Weighted Anderson clusters for the spin-1 Heisenberg comb with two-spin teeth

Each cell n ∈ ℤ has spins aₙ, bₙ and cₙ of length 1 (ħ = 1), and

H = Σₙ [aₙ·aₙ₊₁ + 0.75 aₙ·bₙ + bₙ·cₙ].

Bound the ground-state energy per cell, e, by sharing each coupling among its copies in a finite cluster, equally and then optimally.

Gaps and percentage ranges come from the printed, rounded bounds, and the ranges are rounded outwards (lower ends down, upper ends up).

If the translates of K add up to H, then e is at least K's lowest level. All bounds are verified and rounded outwards. On the consecutive sites a₁, b₁, c₁, a₂ (written a₁…a₂), equal shares give

K = a₁·a₂ + (3/4) a₁·b₁ + b₁·c₁.

For total spin 0, with a₁ + b₁ of length 0, 1 or 2, the matrix is [[−3/2, 4√3/3, 0], [4√3/3, −7/4, √15/3], [0, √15/3, −9/4]]. The sectors of K begin at −4.3822 for total spin 0 (3 multiplets), −3.801 for 1 (6), −2.437 for 2 (6), −0.25 for 3 (3) and 2.75 for 4 (1). The lowest is a root of 32λ³ + 176λ² + 94λ − 275. So e ≥ −4.383.

On a₁…b₂, equal shares give

K = a₁·a₂ + (3/8) (a₁·b₁ + a₂·b₂) + b₁·c₁.

The lowest sectors of K begin at −3.713 for total spin 0 (6 multiplets), −4.308 for 1 (15), −3.315 for 2 (15) and −1.893 for 3 (10). So e ≥ −4.308.

The lowest multiplet has ⟨a₁·b₁⟩ = −0.62 and ⟨a₂·b₂⟩ = −1.02. To first order, moving part of a positive coupling to a copy with a higher mean raises the level. Optimizing and rounding gives

K = a₁·a₂ + 0.5 a₁·b₁ + 0.25 a₂·b₂ + b₁·c₁.

The lowest sectors of K begin at −3.735 for total spin 0, −4.279 for 1, −3.421 for 2 and −2.016 for 3. So e ≥ −4.279.

Matrix-product states of bond dimension χ give e ≤ −3.367 (χ = 2), −3.626 (χ = 4), −3.756 (χ = 8), −3.770 (χ = 16), −3.777 (χ = 32) and −3.778 (χ = 48). For 8 of the 13 clusters tried, picked by their results, the table has the lower bound with equal shares, that level's total spin, and the bound with optimized shares. A gap is the distance to −3.778 as a fraction of |e| ≈ 3.778.

cluster | spins | states | equal shares | total spin | gap | optimized | gap | time
a₁…a₂ | 4 | 81 | −4.383 | 0 | 16% | −4.383 | 16% | 0.01 s
a₁…b₂ | 5 | 243 | −4.308 | 1 | 14% | −4.279 | 13% | 0.03 s
a₁…c₂ | 6 | 729 | −4.279 | 0 | 13% | −4.279 | 13% | 0.02 s
a₁…a₃ | 7 | 2187 | −3.939 | 1 | 4.3% | −3.923 | 3.8% | 0.07 s
b₁…b₃ | 7 | 2187 | −4.372 | 1 | 16% | −4.279 | 13% | 0.06 s
c₁…c₃ | 7 | 2187 | −4.279 | 1 | 13% | −4.279 | 13% | 0.03 s
c₁…a₄ | 8 | 6561 | −3.939 | degenerate | 4.3% | −3.923 | 3.8% | 0.2 s
a₁…c₃ | 9 | 19683 | −3.926 | 1 | 3.9% | −3.908 | 3.4% | 0.6 s

So −3.908 ≤ e ≤ −3.778. The lower bound comes from the row a₁…c₃, whose shares are listed below. Optimized, a₁…a₃ already beats the −3.926 of nine spins with equal shares. The cluster b₁…b₃, which cuts a₁·a₂, a₁·b₁ on the left and a₃·a₄, b₃·c₃ on the right, leaves an optimized gap of 0.501, which is 3.5 times the 0.145 of a₁…a₃, which cuts a₀·a₁ on the left and a₃·a₄, a₃·b₃ on the right. On a₁…a₃ optimizing gains 0.016. With the rest kept equal, reweighting aₙ·aₙ₊₁ and bₙ·cₙ alone recovers 82% of the unrounded gain; aₙ·bₙ alone, 84% (separate gains need not add up).

On a₁…c₃, the rounded shares below, listed from left to right, prove e ≥ −3.908. At the optimum, some state of the lowest level gives all copies of a term one mean. The means are uncertified.

term | copies' means at equal shares | new shares | common mean at the optimum | trial state
aₙ·aₙ₊₁ | −1.41, −1.41 | 0.5, 0.5 | −1.392 | −1.257
aₙ·bₙ | −1.11, −0.77, −1.11 | 0.18, 0.39, 0.18 | −0.977 | −0.959
bₙ·cₙ | −1.72, −1.86, −1.72 | 0.29, 0.42, 0.29 | −1.783 | −1.803

The classical energy is −2.75, so fluctuations deepen it by 37.3 to 42.2%. Linear spin-wave theory gives −3.6566, above [−3.908, −3.778].

With coupling J on aₙ·aₙ₊₁ and bₙ·cₙ, the cluster a₁…b₂ has these rounded best shares. The upper bounds use χ ≤ 16.

J | equal-share bound | shares of aₙ·bₙ | e ≥ | e ≤
0.25 | −1.847 | 0.6, 0.15 | −1.826 | −1.749
0.5 | −2.568 | 0.5, 0.25 | −2.543 | −2.337
1.5 | −6.203 | 0.5, 0.25 | −6.181 | −5.340
2 | −8.150 | 0.5, 0.25 | −8.133 | −6.966